Barta's bound for the XXZ model on a 12-site fragment of the kagome lattice

For 12 spins 1/2, H = Σ (−SᵢˣSⱼˣ − SᵢʸSⱼʸ + 2 SᵢᶻSⱼᶻ) over 16 bonds: 1–4, 1–5, 2–3, 2–6, 3–4, 3–7, 4–5, 4–7, 6–8, 7–9, 7–10, 8–9, 9–10, 10–11, 10–12, 11–12. Bound the lowest energy E with total Sᶻ = 0, and the step from E to the lowest energy with Sᶻ = 1.

Bounds are rounded outwards (lower ones down, upper ones up) unless marked “about”, and the stars' minima are rounded down. Errors and the step's range come from the printed bounds.

Every exchange element is −1/2, though the graph has odd loops, so E ≥ min Hψ/ψ for any ψ > 0 on the 924 configurations with 6 spins down. If a counts antiparallel bonds, ψ = 1 has Hψ/ψ = 8 − 1.5a. As a is at most 12 and averages 16×2×6×6/(12×11) = 96/11, −10 ≤ E ≤ −5.090.

Take ψ = tᵃ with t = 1.51. Exchanging an antiparallel bond's spins adds −½t^(the change in a) to the diagonal energy. The worst configuration at each a:
a | configurations | down spins of the worst | Hψ/ψ
12 | 44 | {1,2,4,7,8,11} | −4 − ½(5 + 3t⁻¹ + 2t⁻² + 2t⁻³) ≥ −8.223
11 | 120 | {1,4,6,7,9,11} | −3 − ½(2t + 5 + 2t⁻¹ + 2t⁻²) ≥ −8.111
10 | 180 | {1,2,3,8,9,11} | −2 − ½(4t + 6) ≥ −8.020
9 | 200 | {1,4,6,7,9,10} | −1 − ½(t³ + 2t² + 2t + 3 + t⁻²) ≥ −8.231
8 | 130 | {1,2,3,7,9,10} | −½(t³ + 4t² + t + 1 + t⁻²) ≥ −7.756
7 | 140 | {1,6…10} | 1 − ½(t³ + 4t² + 2) ≥ −6.282
6 | 60 | {1,3,4,7,8,9} | 2 − ½(t⁴ + 2t³ + 2t² + 1) ≥ −6.823
5 | 40 | {1,2,5,6,8,9} | 3 − ½(3t³ + 2t²) ≥ −4.445
4 | 6 | {1,2,4,5,6,8} | 4 − ½(t⁴ + t³ + 2t) ≥ −1.831
3 | 4 | {1…6} | 5 − ½(t⁴ + t³ + t²) ≥ −0.461
So E ≥ −8.231. Raising t worsens the row a = 9, and lowering it a = 12. Numerically, those values of a hold 6.2% and 47% of the true state's weight.

For comparison, a star of d bonds with Sᶻ = m has its lowest level at −Δ/4 − ½√((d+1)²/4 + (Δ² − 1)m²) if |m| ≤ (d − 1)/2, where Δ = 2 is the zz coupling. Its polarized states, at Δd/4, lie higher. H is half the sum of the stars of 2, 3 and 4 bonds around every site, with the minima −0.5 − ½√(1.5² + 3×0.5²), −0.5 − ½√(2² + 3×1²) and −0.5 − ½√(2.5² + 3×1.5²), so E ≥ ½(−7×1.367 − 2×1.823 − 3×2.303) = −10.062.

The eigenvector certifies −7.63012 ≤ E ≤ −7.63011. Barta's and Rayleigh's bounds, each optimized, with parameters counted after symmetry and errors relative to that upper end:
  tᵃ (1 parameter): −8.225 (7.8%) and −7.440 (2.5%)
  a factor per bond (7 parameters): −7.996 (4.8%) and −7.580 (0.66%)
  + pairs at distance 2 (16 parameters): −7.753 (1.6%) and −7.617 (0.17%)
  + all pairs (20 parameters): −7.706 (0.99%) and −7.6279 (0.029%)
Rayleigh's best t is about 1.834, and at its unrounded value Barta's bound is about −13.7.

With 5 spins down, such functions give [−7.5, −7.3556]. So by them alone the step lies between −7.5 + 7.6279 = 0.1279 and −7.3556 + 7.706 = 0.3504. That sector's eigenvector certifies [−7.35858, −7.35857], and the two eigenvectors narrow the difference to [0.27153, 0.27155].